Delsarte–Yudin and Cohn–Woo three-point bounds for 20 particles on the sphere S² with the exponential repulsion exp(−5r)

N = 20 classical particles lie on the unit sphere in ℝ³, and r is the chord between two. The energy E sums exp(−5r) over all 190 pairs, and E₀ is its minimum.

Bounds are rounded outwards (lower ones down, upper ones up). The percentages that pairs and triples leave or close come from the printed bounds, and shares of the slack are rounded so that they add up.

Write exp(−5r) as f(t), with t = x·y = 1 − r²/2. The zonal polynomials of S² are P₁ = t, P₂ = (3t² − 1)/2, P₃ = (5t³ − 3t)/2, P₄ = (35t⁴ − 30t² + 3)/8, P₅ = (63t⁵ − 70t³ + 15t)/8, P₆ = (231t⁶ − 315t⁴ + 105t² − 5)/16, … By the addition theorem, each structure factor S_k = 1 + (1/10) Σ_pairs P_k(t) is a sum of squares. For h = Σ c_k P_k,
E = 200 c₀ − 10 h(1) + Σ_pairs (f − h) + 10 Σ_(k≥1) c_k S_k,
so E₀ ≥ 200 c₀ − 10 h(1) if h ≤ f and c₁, c₂, … ≥ 0.

Where should h touch f? The uniform moments are ⟨t^j⟩ = 0, 1/3, 0, 1/5, 0, 1/7, 0, … If S₁ to S_m vanished, a particle's 19 partners would have Σ t^j = 20⟨t^j⟩ − 1 = −1, 17/3, −1, 3, −1, 13/7, −1, … up to j = m. Rule m, the Gauss or Radau quadrature for these sums, puts w partners at each root t of a polynomial. As f's derivatives are nonnegative, its Hermite interpolant there is an h ≤ f. Each has c_k ≥ 0, and proves E₀ ≥ 10 Σ w f. The last column is the rule's own 1 + Σ w P_(m+1)(t), which no real configuration can make negative. All entries are calculated from the unrounded t and w.
m | polynomial | t (w) | f(t) | lower bound | S_(m+1)
1 | 19t + 1 | −1/19 (19) | 0.0007068 | 0.134 | −8.4
2 | (t + 1)(27t − 7) | −1 (4.71), 7/27 (14.29) | 4.540×10⁻⁵, 0.002275 | 0.327 | −8.6
3 | 24t² + 3t − 7 | −0.606 (9.33), 0.481 (9.67) | 0.0001283, 0.006138 | 0.605 | −5.3
4 | (t + 1)(35t² − 8t − 7) | −1 (2.04), −0.347 (9.46), 0.576 (7.5) | 4.540×10⁻⁵, 0.0002726, 0.01000 | 0.777 | −4.8
5 | 55t³ + 15t² − 27t − 3 | −0.801 (4.92), −0.107 (8.09), 0.635 (5.99) | 7.570×10⁻⁵, 0.0005870, 0.01397 | 0.8886 | −2.4
6 | (t + 1)(7t³ − 3t) | −1 (1), −0.655 (5.44), 0 (7.11), 0.655 (5.44) | 4.540×10⁻⁵, 0.0001121, 0.0008493, 0.01568 | 0.9206 | 0
The rule for m = 7 is the same. Rule 6 has S₈ = 7.3, S₉ = 0, S₁₀ = −0.81, S₁₁ = 0, S₁₂ = 1.1. Imposing S_k ≥ 0 up to k = 22 gives 0.9231.

For an explicit h of degree 5, round the nodes to −0.8, −0.8, −0.1, −0.1, 0.6, 0.6 (doubled where h is tangent). Calculated unrounded and shown to 6 decimals, f's divided differences are
order 0: 0.000076, 0.000076, 0.000601, 0.000601, 0.011423, 0.011423
order 1: 0.0002, 0.000751, 0.002027, 0.015459, 0.063856
order 2: 0.000787, 0.001824, 0.019188, 0.069138
order 3: 0.001481, 0.012403, 0.071357
order 4: 0.007802, 0.04211
order 5: 0.024506
h = 0.000076 + 0.0002(t + 0.8) + 0.000787(t + 0.8)² + 0.001481(t + 0.8)²(t + 0.1) + 0.007802(t + 0.8)²(t + 0.1)² + 0.024506(t + 0.8)²(t + 0.1)²(t − 0.6)
= 0.00079 + 0.001807t + 0.000139t² + 0.012828t³ + 0.037209t⁴ + 0.024506t⁵
= 0.008278 + 0.020006 P₁ + 0.021355 P₂ + 0.016023 P₃ + 0.008505 P₄ + 0.003112 P₅.
Here f − h = (t + 0.8)²(t + 0.1)²(t − 0.6)² f⁽⁶⁾(ξ)/720 ≥ 0, h(1) = 0.07728 and E₀ ≥ 0.882.

Could real particles follow rule 6? Call its shells A, B, C, D. The polynomials ℓ_a = Σ ℓ_ak P_k that are 1 on shell a and 0 on the others are −0.3 P₁ − 0.7 P₃, 0.3889 − 0.1846 P₁ + 0.7778 P₂ + 1.3513 P₃, 0.2222 − 0.4 P₁ − 1.5556 P₂ − 0.9333 P₃, 0.3889 + 0.8846 P₁ + 0.7778 P₂ + 0.282 P₃. Sums of their products would be uniform averages, so a pair in shell c, at t, would carry 20 Σ ℓ_ak ℓ_bk P_k(t)/n_k − ℓ_a(1)δ_bc − ℓ_b(1)δ_ac triangles with the other sides a and b, where n_k = 1, 3, 5, 7 counts harmonics. The table uses the unrounded t and ℓ, and takes each triangle on one of its sides.
ab on c | Gram determinant | count
AA on A | −4 | 0
AB on A | −2.738 | 0
AC on A | −1 | 0
AD on A | −0.119 | 0
BB on A | −1.714 | 0
BC on A | −0.429 | 0
BD on A | 0 | 5.444
CC on A | 0 | 7.111
CD on A | −0.429 | 0
DD on A | −1.714 | 0
BB on B | −0.847 | 0.019
BC on B | 0.143 | 2.37
BD on B | 0.275 | 2.055
CC on B | 0.571 | 2.37
CD on B | 0.143 | 2.37
DD on B | −0.847 | 0.019
CC on C | 1 | 1.481
CD on C | 0.571 | 1.815
DD on C | 0.143 | 1.815
DD on D | 0.275 | 2.055
The count is positive, although a negative determinant forbids the triangle, for BB on B and DD on B.

For three distinct particles x, y, z let u = x·y, v = x·z, p = y·z − uv and q = (1 − u²)(1 − v²). The zonal polynomials of the azimuths about x become Q₀ = 1, Q₁ = p, Q₂ = 2p² − q, Q₃ = 4p³ − 3pq, Q₄ = 8p⁴ − 8p²q + q², Q₅ = 16p⁵ − 20p³q + 5pq², … Averaged over triples, M_k[i, j] = 18⟨u^i v^j Q_k⟩ + ⟨u^(i+j) (1 − u²)^k⟩ is positive semidefinite, by the same addition theorem, and the Gram determinant requires q ≥ p². A semidefinite program adds this up to total degree D, and interval arithmetic verifies its bound.
D | moments | nearest shells t (w) with w > 0.06, uncertified | lower bound | seconds
12 | 101 | …, −1 (0.7), −0.67 (5.2), −0.12 (2.8), 0.06 (4.6), 0.66 (5.4) | no gain | 2.1
14 | 146 | …, −0.24 (1.1), −0.01 (4.9), 0.16 (1.5), 0.56 (0.2), 0.66 (5.1) | 0.9266 | 2.6
16 | 203 | …, −0.12 (3.3), 0.09 (3.9), 0.48 (0.4), 0.66 (4.7), 0.71 (0.4) | 0.93118 | 12

The best of 1000 numerical descents has, numerically, the point group D3h, 4 kinds of site (6 + 6 + 6 + 2) and the Delaunay coordinations 5 (×12), 6 (×8), with t from −1 to 0.688. Its verified energy gives 0.93118 ≤ E₀ ≤ 0.93986. Pairs alone leave 1.8% of the upper bound. Triples close 0% of that at D = 12, 20.9% at D = 14 and 48.2% at D = 16, leaving 0.92%.

At D = 16 the gain over pairs (uncertified) falls to 94% without M₀, 48% without M₁, 64% without M₂, 58% without M₃, 64% without M₄ and 60% without M₅. It stays above 95% without q ≥ p². These tests don't cover the other constraints. S₁ to S₁₀ are 0, 0.00075, 0.00013, 0.00083, 0.00018, 0.071, 0.72, 5.4, 0.71, 0.13 in the relaxed optimum (where 0 means under 10⁻⁴) and 0, 5.8×10⁻⁵, 0.0031, 0.0083, 1.8×10⁻⁵, 0.20, 0.76, 5.1, 0.64, 0.14 in the trial. On the trial, the certificate's slack comes from penalized triangles (67%), M₁ (7%), M₂ (6%) and smaller terms (20%). No pair's slack can exceed the gap, so interval bounds on it show that a ground state has every r ≥ 0.41.